How much charge puts SiH¹⁴⁺'s 4fφ level at −7.03125?

An electron in ℝ³ has H = −½Δ − λ(14/r_A + 1/r_B) in atomic units, with A and B fixed 0.4 apart. 4fφ is the lowest level with axial angular momentum 3. We enclose the coupling λ at which its energy is −7.03125.

Bounds are rounded outwards (lower ones down, upper ones up), and the denominator ⟨P·WP⟩ is rounded down. Gaps come from the printed bounds.

Put ξ = (r_A+r_B)/0.4, η = (r_B−r_A)/0.4 and ψ = (x+iy)³e^(−0.75ξ)P(ξ,η), with AB along z. Times 2r_Ar_B, the equation becomes LP = λWP, with W = 6ξ + 5.2η ≥ 0.8 and
LP = −(ξ²−1)(P_ξξ − 1.5P_ξ) − 8ξ(P_ξ − 0.75P) − (1−η²)(P_ηη − 0.5625P) + 8ηP_η.
L is symmetric for the weight [(ξ²−1)(1−η²)]³e^(−1.5ξ), under which ξ and η are independent, with ⟨ξ⟩ = 2147/435, ⟨η²⟩ = 1/9, ⟨η⁴⟩ = 1/33, ⟨η⁶⟩ = 5/429, ⟨η⁸⟩ = 7/1287 and ⟨η¹⁰⟩ = 7/2431.

λ is the lowest eigenvalue of this problem, and Temple's bound needs a floor ρ under the second. The values of 1/λ are the eigenvalues of the attraction relative to −½Δ + 7.03125. For one charge Z they are (4/15)Z times 1/4 (once), 1/5, 1/6, …, from hydrogen's levels at m = 3. By Weyl's inequality, the sum's second is at most A's second plus B's first. So 1/λ₂ ≤ (56/15)(1/5) + (4/15)(1/4), and ρ = 75/61 will do. Adding the two top ones already gives λ ≥ 1.

L acts as
L(1) = 0.5625 + 6ξ − 0.5625η²,
L(η) = 8.5625η + 6ξη − 0.5625η³,
L(η²) = −2 + 18.5625η² + 6ξη² − 0.5625η⁴,
L(η³) = −6η + 30.5625η³ + 6ξη³ − 0.5625η⁵,
so P = 14 + 9η + 3η² + η³ has LP = 1.875 + 84ξ + 71.0625η + 54ξη + 47.8125η² + 18ξη² + 25.5η³ + 6ξη³ − 1.6875η⁴ − 0.5625η⁵ and WP = 84ξ + 72.8η + 54ξη + 46.8η² + 18ξη² + 15.6η³ + 6ξη³ + 5.2η⁴.
Then ⟨P·LP⟩/⟨P·WP⟩ ≈ 6557.025/6530.682, the mean, is between 1.00403 and 1.00404, so λ ≤ 1.00404. The residual f = LP − WP is
1.875 − 1.7375η + 1.0125η² + 9.9η³ − 6.8875η⁴ − 0.5625η⁵.
Averaged over η, f² is about 3.68, and its exact coefficients give ⟨f²⟩ ≤ 3.68. The variance is at most ⟨f²/W⟩/⟨P·WP⟩, and W ≥ 0.8 puts that under 3.68/(0.8×6530.682) ≤ 0.000705. Temple's bound, mean − variance/(ρ − mean), is λ ≥ 1.00403 − 0.000705/(75/61 − 1.00404) ≥ 1.0009.

Goerisch's device recovers what W ≥ 0.8 wastes: for any polynomial w, ⟨f²/W⟩ ≤ 2⟨fw⟩ − ⟨Ww²⟩ + ⟨(f−Ww)²⟩/0.8. From 4.60 at w = 0, the best w of degrees (0,1) in ξ and η gives 1.08 (λ ≥ 1.00329), (1,2) gives 0.663 (λ ≥ 1.00357), (1,4) gives 0.234 (λ ≥ 1.00387), (2,6) gives 0.165 (λ ≥ 1.00391) and (4,8) gives 0.144 (λ ≥ 1.00393).

At w = 0, dropping any term but the 14 from 14 + 9η + 3η² + η³ leaves [0.34, 1.02] without 9η, [0.945, 1.005] without 3η² and [0.9994, 1.0041] without η³.

Lehmann's method maximizes Temple's bound over all P of given degrees in ξ and η, still with ρ = 75/61. The small w has the same degrees as P, and the large w, which the gap refers to, one more in ξ and two more in η. Each row raises whichever degree turns out to help more.
degrees | λ ≥ (small w) | λ ≥ (large w) | λ ≤ | gap/λ | time
(0,0) | 0.397 | 0.982 | 1.017 | 3.5% | 4 ms
(0,1) | 0.9764 | 1.0024 | 1.0046 | 0.22% | 5 ms
(0,2) | 1.00274 | 1.00391 | 1.00404 | 0.013% | 7 ms
(1,2) | 1.003730 | 1.003977 | 1.004033 | 0.0056% | 20 ms
(1,3) | 1.003969 | 1.004010 | 1.004025 | 0.0015% | 30 ms
(2,3) | 1.0040050 | 1.0040194 | 1.0040235 | 0.00041% | 50 ms
(3,3) | 1.0040128 | 1.0040217 | 1.0040234 | 0.00017% | 0.1 s
(4,3) | 1.00401495 | 1.00402248 | 1.00402339 | 9.1×10⁻⁵% | 0.2 s
(4,4) | 1.00402229 | 1.00402294 | 1.00402331 | 3.7×10⁻⁵% | 0.3 s

By scaling, charges 14 and 1 at the distance 0.4λ have the energy (−7.03125)/λ². By the virial theorem, distance times energy falls as they part, so SiH¹⁴⁺ at 0.4 has 4fφ above (−7.03125)/1.004022 ≥ −7.004.